Three proposed lower bounds for Tb⁸⁺

In atomic units and in the continuum, 57 electrons around a fixed charge 65 have H = Σ (pᵢ²/2 − 65/rᵢ) + Σ 1/rᵢⱼ, with 1596 pairs. E is the lowest energy.
Test these claims.
(a) The shells hold 2, 8, 18, 29. Each electron is screened by those in lower shells and by half of the others in its own, so E ≥ −2·64.5²/2 − 8·59.5²/8 − 18·46.5²/18 − 29·23²/32.
(b) The shells hold 2, 8, 18, 29. Drop the repulsion within each shell, and let the lower shells screen the nucleus: E ≥ −2·65²/2 − 8·63²/8 − 18·55²/18 − 29·37²/32.
(c) The repulsion is at least the Hartree energy, and so at least its tangent at a cloud with potential 57(1/r − 8/(e^(8r) − 1)), whose self-energy is below 57²·8/7. The screened levels sum to at least −8138.1, so E ≥ −8138.1 − 57²·8/7.

Final and intermediate bounds are rounded outwards (lower ones down, upper ones up) unless marked otherwise, with their coefficients rounded in the safe direction. The gap comes from the printed bounds.

1. A trial state. For this bound, take the filling 1s² 2p⁶ 2s² 3d¹⁰ 3s² 3p⁶ 4f¹⁴ 4s² 4p⁶ 4d⁷, which needn't be the atom's own. Average over determinants and drop exchange. By Newton's theorem each pair repels by at most ⟨1/r⟩ of its later member, so each subshell sees a point charge Z* and can be hydrogenic. Within a nodeless one there is a further factor 1 − C(4n, 2n)/16ⁿ, at most 5/8 for 1s, 0.73 for 2p, 0.78 for 3d and 0.81 for 4f. Some combination of hydrogenic 3d and 4d is orthogonal to the 3d already chosen, and serves as 4d with energy at most −Z*²/32; likewise for 2s, 3s, 3p, 4s and 4p.
1s²: Z* = 65 − 5/16 = 64.6875, energy −2·64.6875²/2 ≤ −4184
2p⁶: Z* = 65 − 2 − 2.5·0.73 = 61.175, energy −6·61.175²/8 ≤ −2806
2s²: Z* = 65 − 8 − 0.5 = 56.5, energy −2·56.5²/8 ≤ −798
3d¹⁰: Z* = 65 − 10 − 4.5·0.78 = 51.49, energy −10·51.49²/18 ≤ −1472
3s²: Z* = 65 − 20 − 0.5 = 44.5, energy −2·44.5²/18 ≤ −220
3p⁶: Z* = 65 − 22 − 2.5 = 40.5, energy −6·40.5²/18 ≤ −546
4f¹⁴: Z* = 65 − 28 − 6.5·0.81 = 31.735, energy −14·31.735²/32 ≤ −440
4s²: Z* = 65 − 42 − 0.5 = 22.5, energy −2·22.5²/32 ≤ −31
4p⁶: Z* = 65 − 44 − 2.5 = 18.5, energy −6·18.5²/32 ≤ −64
4d⁷: Z* = 65 − 50 − 3 = 12, energy −7·12²/32 ≤ −31
The sum gives E ≤ −10592.

2. A bound that holds. The bare shells give −(4225/2)·(2 + 8/4 + 18/9 + 29/16) ≥ −16504. Let v = δ/(e^(δr) − 1). Lowering the centrifugal 1/r² to v² + δv makes −65v solvable (Eckart), with levels −(65/n − nδ/2)²/2 for all ℓ < n. Once n²δ ≥ 130 a level counts as 0, which is higher. Their filled sum is at least
S = −(65 − δ/2)² − 4(65/2 − δ)² − 9(65/3 − 3δ/2)² − (29/2)(65/4 − 2δ)² = −528125/32 + 3705δ/2 − 165δ²/2.
A cloud with potential Q(1/r − v) turns p²/2 − 65/r into Q/65 of the screened operator plus 1 − Q/65 of the bare one, and each is filled separately. The kernel (1 − e^(−μr))/r < 1/r is positive definite, and completing its square about a potential u(r)/r with u(0) = 0 gives Σ 1/rᵢⱼ ≥ Σ u(rᵢ)/rᵢ − ½∫(u′² + u″²/μ²)dr − 57μ/2. For u = Q(1 − rv) the integral term is Q²(δ + δ³/(5μ²))(15 − π²)/36, and (15 − π²)/36 < 1/7. The rows show the best Q from a scan of integers, and one other.
Q = 57, μ = 1.9δ: E ≥ (57/65)S − (8/65)·16504 − (3249/7 + 3249/(35·1.9²) + 57·1.9/2)δ ≥ −16504 + 1080δ − 72.35δ², at least −12474 for δ = 7.5.
Q = 65, μ = 2δ: E ≥ S − (4225/7 + 4225/(35·2²) + 57·2/2)δ ≥ −16504 + 1161δ − 82.5δ², at least −12420 for δ = 7.

3. The claims.
(a) comes to −10343 (rounded down), and is false: the trial state lies at least 249 below it. Newton's theorem makes that the most screening, not the least, so the number is an upper bound.
(b) comes to −12459 (rounded up). That's true, as E ≥ −12420, but the argument fails. A point charge at the nucleus can repel more than the electron that it stands for: 1/r₁₂ ≥ 1/r₂ fails whenever electron 1 is on the far side.
(c) comes to about −11851, which the bounds here don't decide. The argument fails. The Hartree energy counts 57²/2 pairs where there are 1596, and knows nothing of exchange or correlation. Step 2 pays for that through μ.

Result: −12420 ≤ E ≤ −10592. The gap is 17.3% of the trial state's total binding, 10592.